Exactly solvable pieces for the SU(4) Heisenberg model on an eight-coordinated tetragonal net, J = (2/3, 1)

SU(4) spins, each with four colours, sit on an infinite eight-coordinated tetragonal net. Its 3D cell has four sites (A1 to A4), and A2(0,0,−2) is A2 shifted by (0,0,−2) cells. Each cell's 16 bonds form two symmetry classes:
class 1, J₁ = 2/3: A1–A2, A1–A2(0,0,−2), A1–A4(−1,0,1), A1–A4(−1,0,−1), A2–A3(−1,0,1), A2–A3(−1,0,−1), A3–A4, A3–A4(0,0,2) (making one-dimensional strands)
class 2, J₂ = 1: A1–A2(0,1,0), A1–A2(0,1,−1), A1–A4, A1–A4(0,0,−1), A2–A3, A2–A3(0,0,−1), A3–A4(0,−1,0), A3–A4(0,−1,1) (making one-dimensional strands)
H = Σ J Pᵢⱼ counts each bond once, and Pᵢⱼ swaps two sites' colours. Bound the ground-state energy per site, e.

Decimal bounds are rounded outwards (lower ones down, upper ones up). Gaps and percentages come from the printed numbers.

Let pₖ be the mean of ⟨P⟩ over class k. The classes have 2 and 2 bonds per site, so e = (4/3)p₁ + 2p₂. An operator inequality on a small piece, averaged over its symmetry copies, constrains p₁ and p₂ in any state. Minimizing e under such constraints gives a lower bound. A piece's sites are numbered as listed. The sum C of all swaps within a set equals Σ (column − row) over the boxes of its Young diagram, which has at most four rows, and subsets' diagrams combine by the Littlewood–Richardson rule. Diagrams are given by row lengths, in the order of the C terms.

Single bonds allow −1 ≤ p₁, p₂ ≤ 1, so e ≥ −10/3, with the optimum p = (−1, −1).

Stars.
(a) On the four-arm star {A1, A4, A2(0,1,0), A4(0,0,−1), A2(0,1,−1)}, P₁₂+P₁₃+P₁₄+P₁₅ = C(1…5) − C(2…5) has minimum −3, at [2,1³] [2,1,1] (C = −5, −2), and next −2, for example at [2,2,1] [2,2] (C = −2, 0). Its four bonds of class 2 give 4p₂ ≥ −3, which the last optimum's −4 violates.
(b) On the eight-arm star {A1, A2, A4, A2(0,1,0), A4(0,0,−1), A2(0,1,−1), A2(0,0,−2), A4(−1,0,1), A4(−1,0,−1)}, P₁₂+P₁₃+P₁₄+P₁₅+P₁₆+P₁₇+P₁₈+P₁₉ = C(1…9) − C(2…9) has minimum −3, at [3,3,2,1] [3,3,2] (C = −3, 0), [4,2,2,1] [4,2,2] (C = −1, 2), [4,3,1,1] [4,3,1] (C = 1, 4) and others, and next −2. Its bonds 1–2, 1–7, 1–8, 1–9 (class 1) and 1–3, 1–4, 1–5, 1–6 (class 2) give 4p₁ + 4p₂ ≥ −3, which the last optimum's −8 violates.
By (a) and (b), e = (1/6)(4p₂) + (1/3)(4p₁ + 4p₂) ≥ −1/2 − 1 = −3/2, now at p = (0, −3/4).

Complete multipartite pieces.
(c) On the complete bipartite graph of 2 + 4 sites {A1, A3(0,1,−1), A4, A2(0,1,0), A4(0,0,−1), A2(0,1,−1)}, P₁₃+P₁₄+P₁₅+P₁₆+P₂₃+P₂₄+P₂₅+P₂₆ = C(1…6) − C(3…6) − C(1,2) has minimum −4, at [2,2,1,1] [2,2] [1,1] (C = −5, 0, −1), [3,1³] [3,1] [1,1] (C = −3, 2, −1), [2,2,1,1] [2,1,1] [2] (C = −5, −2, 1) and others, and next −3. Its eight bonds of class 2 give 8p₂ ≥ −4, which the last optimum's −6 violates.
By (b) and (c), e = (1/3)(4p₁ + 4p₂) + (1/12)(8p₂) ≥ −1 − 1/3 = −4/3, now at p = (−1/4, −1/2).

Trial states give upper bounds.
A group of n sites, antisymmetrized in n colours, has P = −1 inside. Between groups of n and m sites with s colours in common, ⟨P⟩ = s/(nm).
Colour {A1, A2(0,1,−1)} with 1,2, {A2, A3} with 3,4, {A4, A3(0,1,−1)} with 1,2 and {A1(0,0,1), A4(0,0,1)} with 3,4, and repeat by (1,0,0), (0,1,0) and (0,0,2). Then p₁ = 0 and p₂ = (4 × (−1) + 8 × 0 + 4 × 1/2)/16 = −1/8, so e ≤ −1/4 = −0.25.
Colour {A1, A4, A2(0,1,0), A3(0,1,0)} with 1,2,3,4, and repeat in every cell. Then p₁ = 1/4 and p₂ = (4 × (−1) + 4 × 1/4)/8 = −3/8, so e ≤ −5/12 < −0.4166.
Random colours have e = 5/6, and the second state gains 5/4 on that.

Each row keeps the pieces above it, except in the last column. Gaps run from the exact fractions above to the −5/12 of the second state, relative to that gain.
pieces added | inequalities kept for these pieces (the strongest for each left side) | e ≥ | gap | e ≥ from these and single bonds
single bonds | 4 | −3.3334 | 233% | −3.3334
stars | 7 | −1.5000 | 87% | −1.5000
complete multipartite pieces | 3 | −1.3334 | 73% | −1.6667
The last column also rests on:
  8p₁ ≥ −4, from equal weights on the complete bipartite graph of 2 + 4 sites {A1, A3(−1,0,−1), A2, A2(0,0,−2), A4(−1,0,1), A4(−1,0,−1)}
  for complete multipartite pieces, e = (1/4)(8p₂) + (1/6)(8p₁) ≥ −1 − 2/3 = −5/3
Of the inequalities kept in all rows together, six aren't printed above, as no bound in the table needs them.

So −1.3334 ≤ e ≤ −0.4166. The second state leaves slack 5/2 in (b) and 1 in (c). Multiplied by 1/3 and 1/12, that is 91% and 9% of the gap of 11/12. With e ≤ −5/12, single bonds and the lettered inequalities force p₁ ≤ 0.438; −0.500 ≤ p₂ ≤ 0.459.

With unweighted pieces alone, the bound depends on the number of colours as follows:
colours | inequalities that decide | e ≥
2 | 4p₂ ≥ −1 (four-arm star); 4p₁ + 4p₂ ≥ −1 (eight-arm star) | −1/2
3 | 4p₂ ≥ −2 (four-arm star); 4p₁ + 4p₂ ≥ −2 (eight-arm star) | −1
4 | 4p₁ + 4p₂ ≥ −3 (eight-arm star); 8p₂ ≥ −4 (complete bipartite graph of 2 + 4 sites) | −4/3
5 | 4p₁ + 4p₂ ≥ −4 (eight-arm star); 8p₂ ≥ −6 (complete bipartite graph of 2 + 4 sites) | −11/6
6 | p₂ ≥ −1 (bond); 4p₁ + 4p₂ ≥ −5 (eight-arm star) | −7/3
8 | p₂ ≥ −1 (bond); 4p₁ + 4p₂ ≥ −7 (eight-arm star) | −3